Resonant atoms and molecules on the Cairo pentagonal lattice at filling 2

Each site of the infinite Cairo pentagonal lattice holds any number of atoms a and molecules b, with n = n_a + 2n_b. An A site (1/3 of all) has 4 AB bonds, and a B site has 2 AB bonds and 1 BB bond.
H = −Σ_AB K_ij − ½ Σ_BB K_ij + Σ u_i, with K_ij = a_i†a_j + ½b_i†b_j + h.c. and u = 2n(n − 1) − (b†a² + h.c.).
Bound e, the lowest energy per site at mean density ⟨n⟩ = 2.

Bounds and percentage ranges are rounded outwards (lower ends down, upper ends up). Gaps and other percentages come from the printed numbers.

Anderson's bound writes H as a sum of overlapping cluster Hamiltonians h, each at least its lowest level. A chemical potential handles the density: replacing u by v = u − 3.7n shifts e by −7.4. Each h conserves N = Σ n, so small N can be diagonalized (levels at or near the minimum are rounded down, to certified floors). For the tail of large N, h is bounded by a sum of one-site floors, since ±K_ij ≤ n_i + n_j, and b†a² + h.c. ≤ 4n_b + ¼n_a(n_a − 1) gives u ≥ −(15/4)n + (7/4)n².
An AB bond, from A to B, has h = −K₁₂ + ¼v₁ + 0.4v₂. For N = 0…7 the lowest levels are 0, −2.24, −3.905, −5.016, −5.5731, −5.564, −4.986, −3.832, and none is below −2.102 from there to N = 10. For whole n the floor is 0.4375n² − 2.8625n ≥ 3n − 19.6 on A and 0.7n² − 3.98n ≥ 3n − 17.4 on B, so h ≥ 3N − 37, which is at least −4 from N = 11 on.
A BB bond has h = −½K₁₂ + 0.2(v₁ + v₂). For N = 0…9 the lowest levels are 0, −1.24, −2.178, −2.77, −3.0172, −2.9, −2.415, −1.558, −0.327, 1.28. For whole n the floor is 0.35n² − 1.99n ≥ 2n − 11.34 on each end, so h ≥ 2N − 22.68, which is at least −2.68 from N = 10 on.
So e ≥ 7.4 + 4/3 × (−5.5731) + 1/3 × (−3.0172) ≥ −1.037.

Trial states bound e from above. The best Gutzwiller product of one-site states that was found has probabilities P(0), P(1), … ≈ 0.027, 0.219, 0.422, 0.260, 0.064, 0.008, <0.001, … with |⟨a⟩| = 1.35 and |⟨b⟩| = 0.19 on A, and 0.030, 0.274, 0.466, 0.199, 0.029, 0.002, <0.001, … with |⟨a⟩| = 1.24 and |⟨b⟩| = 0.19 on B. From its unrounded amplitudes, on-site energy 4.769 and hopping −5.005 give e ≤ −0.236. Products of clusters of 2 sites, holding 1/4 of the AB bonds and 1/2 of the BB bonds, give −0.262. Those of 3 sites, holding 1/2 of the AB bonds, give −0.284.

In the table, a cluster's bonds first have equal weights within a class, each with its share of its ends. Then each u, n and bond gets its own weight. The chemical potential is optimized for every entry. Sectors up to the listed N (lower for a row's smaller clusters) are certified one by one, on symmetric states, which hold the lowest level by Perron–Frobenius. Gaps from the reweighted bounds to −0.284 are relative to T = 5.02, the size of the hopping energy in the cluster product.
clusters | sites | N ≤ | states in the largest sector | e ≥ (equal) | e ≥ (reweighted) | gap | seconds
bonds | 2, 2 | 18 | 385 | −1.037 | −1.030 | 15% | 0.7
pairs of adjacent bonds of one class + BB bonds | 3, 3, 2 | 17 | 2374 | −0.795 | −0.755 | 9.4% | 1

Once averaged over the lattice's symmetries, a state has the same ⟨n⟩, ⟨u⟩ and ⟨K⟩ throughout each class, and reweighting exploits that. The optimum of the equally weighted pairs of adjacent bonds of one class + BB bonds has these uncertified averages (leaving out a cluster whose bonds' best weights are nearly 0, where any missing share lies):
part | averages | its best share of the class's u or K
α: 1 B site of degree 2 | ⟨n⟩ = 1.95, ⟨u⟩ = 4.21 | 0.85
β: 2 A sites of degree 1 | ⟨n⟩ = 2.05, ⟨u⟩ = 4.84 | 0.99
2 AB bonds α–β | ⟨K⟩ = 3.48 | 1.00
γ: 2 B sites of degree 1 | ⟨n⟩ = 2.00, ⟨u⟩ = 4.14 | 0.15
1 BB bond γ–γ | ⟨K⟩ = 3.43 | 1.00
After reweighting, ⟨u⟩ = 4.32 on B sites, ⟨u⟩ = 4.78 on A sites, ⟨K⟩ = 3.47 on AB bonds and ⟨K⟩ = 3.58 on BB bonds. Leaving the weights of n, of u or of the bonds unoptimized gives −0.790, −0.787 or −0.779. With all weights free, also making equivalent sites agree on every P(n) up to n = 5 gives −0.749. Thus −0.749 ≤ e ≤ −0.284, and the Gutzwiller bound is too high by 0.95% to 11% of T.

With the hopping scaled by s, using reweighted pairs of adjacent bonds of one class + BB bonds:
s | e ≥ | Gutzwiller e ≤
1/4 | 2.388 | 2.586
1/2 | 1.630 | 2.001
3/4 | 0.507 | 0.964
5/4 | −2.093 | −1.523
3/2 | −3.477 | −2.866
2 | −6.332 | −5.652
As e is concave in s, the true hopping energy at s = 1 is at least (−6.332 + 0.284)/1 = −6.048 and at most (−0.284 − 1.63)/0.5 = −3.828.